Ground-state bootstrap of a pair of double wells

On the whole of ℝ², with ħ = 1, H = ½(p_x² + p_y²) + V and
  V = −(x² + y²) + (x⁴ + y⁴) + (x − y)².
Bound the ground energy E₀ on both sides.

Bounds, including derived ones, are rounded outwards (lower ones down, upper ones up). Widths and growth factors come from the printed numbers, and keep two significant digits.

Expanded, V = x⁴ + y⁴ − 2xy. The ground state is invariant under (x, y) → (−x, −y) and (x, y) → (y, x). The partial derivatives of V are
  V_x = 4x³ − 2y
  V_y = 4y³ − 2x
Stationarity, ⟨[H, O]⟩ = 0, gives
  O = xp_x: ⟨p_x²⟩ = 4⟨x⁴⟩ − 2⟨xy⟩
So E₀ = ⟨ε⟩, with ε = 3x⁴ + 3y⁴ − 4xy.

Every state has ⟨O†O⟩ ≥ 0, and the ground state also has ⟨O†[H, O]⟩ ≥ 0, as O cannot lower its energy. For O = ∂_x + W, with a polynomial W, these are ⟨P⟩ ≥ 0 and ⟨N⟩ ≥ 0, where
  P = xV_x + W² − W_x, N = ½V_xx − 2WV_x + 0.5|∇W|², and likewise in the other variables.

From below:
  O = ∂_x + 1.3x − 0.8y: P₁ = 4x⁴ + 1.69x² − 4.08xy + 0.64y² − 1.3
  O = ∂_y − 0.8x + 1.3y: P₂ = 4y⁴ + 0.64x² − 4.08xy + 1.69y² − 1.3
  ε − 0.5P₁ − 0.5P₂ = x⁴ + y⁴ − 1.165x² + 0.08xy − 1.165y² + 1.3
This equals 0.55 + Σ vᵀGv, where the positive pivots of G's Gaussian elimination show that it is a sum of squares:
  v = (y², x², 1), G = [1, 0, −0.604; 0, 1, −0.604; −0.604, −0.604, 0.75], pivots ≈ 1.0, 1.0, 0.020
  v = (y, x), G = [0.043, 0.04; 0.04, 0.043], pivots ≈ 0.043, 0.0058
Hence E₀ ≥ 0.55.

From above:
  O = ∂_x + 2.9x − 0.2y: N₃ = −23.2x⁴ + 1.6x³y + 6x² + 11.6xy − 0.8y² + 4.225
  O = ∂_y − 0.2x + 2.9y: N₄ = 1.6xy³ − 23.2y⁴ − 0.8x² + 11.6xy + 6y² + 4.225
  −ε − 0.16N₃ − 0.16N₄ = 0.712x⁴ − 0.256x³y − 0.256xy³ + 0.712y⁴ − 0.832x² + 0.288xy − 0.832y² − 1.352
This equals −1.9 + vᵀGv:
  v = (y², xy, x², 1), G = [0.712, −0.128, −0.03, −0.416; −0.128, 0.06, −0.128, 0.144; −0.03, −0.128, 0.712, −0.416; −0.416, 0.144, −0.416, 0.548], pivots ≈ 0.71, 0.037, 0.23, 0.028
Hence E₀ ≤ 1.9.

Give weight 1 to x and y and weight 2 to each momentum. Both conditions, for all O up to a total weight, and stationarity, for products of two such O, form a semidefinite program in the moments. Its least and greatest ⟨H⟩ bound E₀, and its duals are checked exactly. The width between the bounds is relative to the zero-point energy, E₀ − min V ≈ 1.73.

constraints | free moments | lower | upper | width | seconds
⟨V⟩ with position moments only | 5 | −0.5001 | none | — | 0.02
weight 2, without ⟨O†[H, O]⟩ ≥ 0 | 5 | 0.64 | none | — | 0.02
weight 2 (8 operators) | 5 | 0.64 | 1.86 | 0.71 | 0.05
weight 3 (16 operators) | 10 | 1.2245 | 1.325 | 0.058 | 0.07
weight 4 (30 operators) | 16 | 1.232624 | 1.2348 | 0.0013 | 0.1
weight 5 (50 operators) | 25 | 1.23268731 | 1.2326944 | 4.1×10⁻⁶ | 0.2
weight 6 (80 operators) | 35 | 1.23268752 | 1.23268757 | 2.9×10⁻⁸ | 0.7

Trial states give E₀ ≤ 1.34 (Hartree product) and E₀ ≤ 1.23268753 (44 oscillator states a variable). The bootstrap's upper bound passes the first at weight 3.

With constraints left out at weight 4, each bound's distance from the opposite end of the best interval, [1.23268752, 1.23268753], grows by the factor in brackets:

restriction | lower | upper
momenta appear in no product | 1.217 (×250) | 1.74 (×240)
no product of two momenta | 1.23219 (×7.8) | 1.2356 (×1.4)
no O above weight 2 mixes variables | 1.23183 (×13) | 1.244 (×5.4)
⟨O†[H, O]⟩ ≥ 0 only to weight 3, stationarity kept | 1.2245 (×130) | 1.325 (×44)
⟨O†O⟩ only to weight 3 | 1.2274 (×83) | 1.274 (×20)

The same constraints bound other means. The further columns are uncertified.

mean of | certified at weight 4 | a loose optimum at weight 2, without ⟨O†[H, O]⟩ ≥ 0 | Hartree product state
x² | [0.3263, 0.3280] | 0.5755 | 0.29
xy | [0.1106, 0.1125] | 0.33 | 0 within 10⁻⁴
x⁴ | [0.2792, 0.2806] | 0.3312 | 0.22
p_x² | [0.8959, 0.8978] | 0.66 | 0.89

The loose optimum has ⟨x⁴⟩/⟨x²⟩² = 1.00, as if |x| took a single value, while the true ratio is in [2.595, 2.636]. The covariance of x and y is in [0.1106, 0.1125], so they are correlated. The harmonic approximation min V + ½Σω, with min V ≈ −0.5 and ω ≈ 2, 2.83, gives 1.915, which is provably too high.